Matching powers in a factorization for a well with exponential walls

(a) A particle on the line has H = −d²/dx² + V with V = (9/4)e^(−2x) − e^x + (1/4)e^(2x) (ħ²/2m = 1). E₀ is its lowest energy. Choose the factorization so as to cancel as much of V as possible. Does it give E₀ exactly?
(b) As in (a), with V = (9/4)e^(−2x) + (9/2)e^(−x) − (5/2)e^x + (1/4)e^(2x).

Bounds are rounded outwards (lower ones down, upper ones up). Percentages come from the rounded numbers as printed.

(a) Put y = e^(−x) > 0, so that y′ = −y and V = 9y²/4 − 1/y + 1/(4y²).

For real W(x), integrating ‖ψ′ + Wψ‖² by parts gives H = A†A + U, with A = d/dx + W and U = V + W′ − W². As A†A ≥ 0, E₀ ≥ inf U, and a number lies under U if the difference can be written with no negative term. Take W = ay + b + k/y, and cancel the coefficients in U of
  y²: 9/4 − a² = 0, take a = −3/2
  y: −2ab − a = 3b + 3/2 = 0, so b = −1/2
  1/y²: 1/4 − k² = 0, take k = 1/2

With W = −3y/2 − 1/2 + 1/(2y),
  W′ = 3y/2 + 1/(2y) and W² = 9y²/4 + 3y/2 − 5/4 − 1/(2y) + 1/(4y²)
  U = 5/4
is constant. A annihilates χ = exp(−∫W), and W runs from −∞ to ∞, so χ decays at both ends. So E₀ = 5/4 exactly.

For comparison: take ψ = φ = y³ e^(−6y), so that ψ′/φ = 6y − 3. Averaging over the normalized φ², ⟨yⁿ⁺¹⟩/⟨yⁿ⟩ = (n + 6)/12, so ⟨1/y²⟩ = 36/5, ⟨1/y⟩ = 12/5, ⟨y⟩ = 1/2 and ⟨y²⟩ = 7/24. Then
  kinetic = ⟨36y² − 36y + 9⟩ = 21/2 − 18 + 9 = 3/2
  potential = ⟨9y²/4 − 1/y + 1/(4y²)⟩ = 21/32 − 12/5 + 9/5 = 9/160
and E₀ ≤ 3/2 + 9/160 = 249/160 < 1.56. That is too high by 17% of the zero-point energy (1.83).

(b) Put y = e^(−x) > 0, so that y′ = −y and V = 9y²/4 + 9y/2 − 5/(2y) + 1/(4y²).

Take W = ay + b + k/y, and cancel the coefficients in U of
  y²: 9/4 − a² = 0, take a = −3/2
  y: −2ab − a + 9/2 = 3b + 6 = 0, so b = −2
  1/y²: 1/4 − k² = 0, take k = 1/2

With W = −3y/2 − 2 + 1/(2y),
  W′ = 3y/2 + 1/(2y) and W² = 9y²/4 + 6y + 5/2 − 2/y + 1/(4y²)
  U = −5/2
is constant. A annihilates χ = exp(−∫W), and W runs from −∞ to ∞, so χ decays at both ends. So E₀ = −5/2 exactly.

For comparison: take ψ = φ = y⁴ e^(−16y), so that ψ′/φ = 16y − 4. Averaging over the normalized φ², ⟨yⁿ⁺¹⟩/⟨yⁿ⟩ = (n + 8)/32, so ⟨1/y²⟩ = 512/21, ⟨1/y⟩ = 32/7, ⟨y⟩ = 1/4 and ⟨y²⟩ = 9/128. Then
  kinetic = ⟨256y² − 128y + 16⟩ = 18 − 32 + 16 = 2
  potential = ⟨9y²/4 + 9y/2 − 5/(2y) + 1/(4y²)⟩ = 81/512 + 9/8 − 80/7 + 128/21 = −6221/1536
and E₀ ≤ 2 − 6221/1536 = −3149/1536 < −2.05. That is too high by 16% of the zero-point energy (2.80).